Squares of differential operators for a quartic dispersion

(a) On the line, with p = −i d/dx, let H = p⁴ + 3x⁴ − 3x². Enclose E₀, the infimum of ⟨H⟩.
(b) As in (a), with H = p⁴ + 3x⁴ − 4x².

Bounds are rounded outwards (lower ones down, upper ones up). Gaps and percentages come from the rounded numbers as printed.

(a) H is real, so take ψ real. Products are reduced by parts: ∫fψψ′ = −½∫f′ψ², ∫fψ′ψ″ = −½∫f′ψ′² and ∫fψψ″ = ∫(½f″ψ² − fψ′²).

The squares
  ‖ψ″ + (1/2)ψ‖² = ⟨p⁴ − p² + 1/4⟩
  3‖x²ψ − (2/3)ψ‖² = ⟨3x⁴ − 4x² + 4/3⟩
  ‖ψ′ + xψ‖² = ⟨p² + x² − 1⟩
add up to ⟨H + 7/12⟩, so E₀ ≥ −7/12 > −0.584.

Mixing xψ′ into the squares does better:
  ‖ψ″ + (69/40)x²ψ + (37/20)xψ′ + (29/40)ψ‖² = ⟨p⁴ − (11/400)px²p − (33/10)p² + (4761/1600)x⁴ − (2829/400)x² + 843/320⟩
  (39/1600)‖x²ψ + (14/39)xψ′ − (41/39)ψ‖² = ⟨(49/15600)px²p + (39/1600)x⁴ − (31/400)x² + 451/12480⟩
  (19/780)‖xψ′ + (14/19)ψ‖² = ⟨(19/780)px²p − 7/1482⟩
  (33/10)‖ψ′ + (37/33)xψ‖² = ⟨(33/10)p² + (1369/330)x² − 37/10⟩
  (1/660)‖xψ‖² = ⟨(1/660)x²⟩
These add up to ⟨H − 393/380⟩, so E₀ ≥ 393/380 > 1.034.

The state e^(−2x²/3) has ⟨p⁴⟩ = 4/3, ⟨x⁴⟩ = 27/64 and ⟨x²⟩ = 3/8, so E₀ ≤ 4/3 + 81/64 − 9/8 = 283/192 < 1.474.

The state (1 + x²/3)e^(−5x²/6) has ⟨p⁴⟩ = 1475/1476, ⟨x⁴⟩ = 423/820 and ⟨x²⟩ = 35/82, so E₀ ≤ 1475/1476 + 1269/820 − 105/82 = 4673/3690 < 1.267.

So 1.034 ≤ E₀ ≤ 1.267, a gap of 12% of the height above the least value of H's Weyl symbol (1.93). Numerically (uncertified) E₀ ≈ 1.1784. On the same scale the lower bounds −0.584 and 1.034 miss it by 91% and 7.5%, and the upper bounds 1.474 and 1.267 by 15% and 4.6%.

(b) The squares
  ‖ψ″ + (1/3)ψ‖² = ⟨p⁴ − (2/3)p² + 1/9⟩
  3‖x²ψ − (7/9)ψ‖² = ⟨3x⁴ − (14/3)x² + 49/27⟩
  (2/3)‖ψ′ + xψ‖² = ⟨(2/3)p² + (2/3)x² − 2/3⟩
add up to ⟨H + 34/27⟩, so E₀ ≥ −34/27 > −1.260.

Mixing xψ′ into the squares does better:
  ‖ψ″ + (69/40)x²ψ + (37/20)xψ′ + (13/20)ψ‖² = ⟨p⁴ − (11/400)px²p − (63/20)p² + (4761/1600)x⁴ − (1173/160)x² + 267/100⟩
  (39/1600)‖x²ψ + (14/39)xψ′ − (74/39)ψ‖² = ⟨(49/15600)px²p + (39/1600)x⁴ − (19/160)x² + 407/3900⟩
  (19/780)‖xψ′ + (11/19)ψ‖² = ⟨(19/780)px²p − 22/3705⟩
  (63/20)‖ψ′ + (131/126)xψ‖² = ⟨(63/20)p² + (17161/5040)x² − 131/40⟩
  (227/5040)‖xψ‖² = ⟨(227/5040)x²⟩
These add up to ⟨H − 77/152⟩, so E₀ ≥ 77/152 > 0.506.

The state e^(−x²/2) has ⟨p⁴⟩ = 3/4, ⟨x⁴⟩ = 3/4 and ⟨x²⟩ = 1/2, so E₀ ≤ 3/4 + 9/4 − 2 = 1.

The state (1 + x²/2)e^(−7x²/8) has ⟨p⁴⟩ = 637/704, ⟨x⁴⟩ = 4/7 and ⟨x²⟩ = 106/231, so E₀ ≤ 637/704 + 12/7 − 424/231 = 1655/2112 < 0.784.

So 0.506 ≤ E₀ ≤ 0.784, a gap of 14% of the height above the least value of H's Weyl symbol (2.05). Numerically (uncertified) E₀ ≈ 0.7184. On the same scale the lower bounds −1.260 and 0.506 miss it by 97% and 10%, and the upper bounds 1.000 and 0.784 by 14% and 3.2%.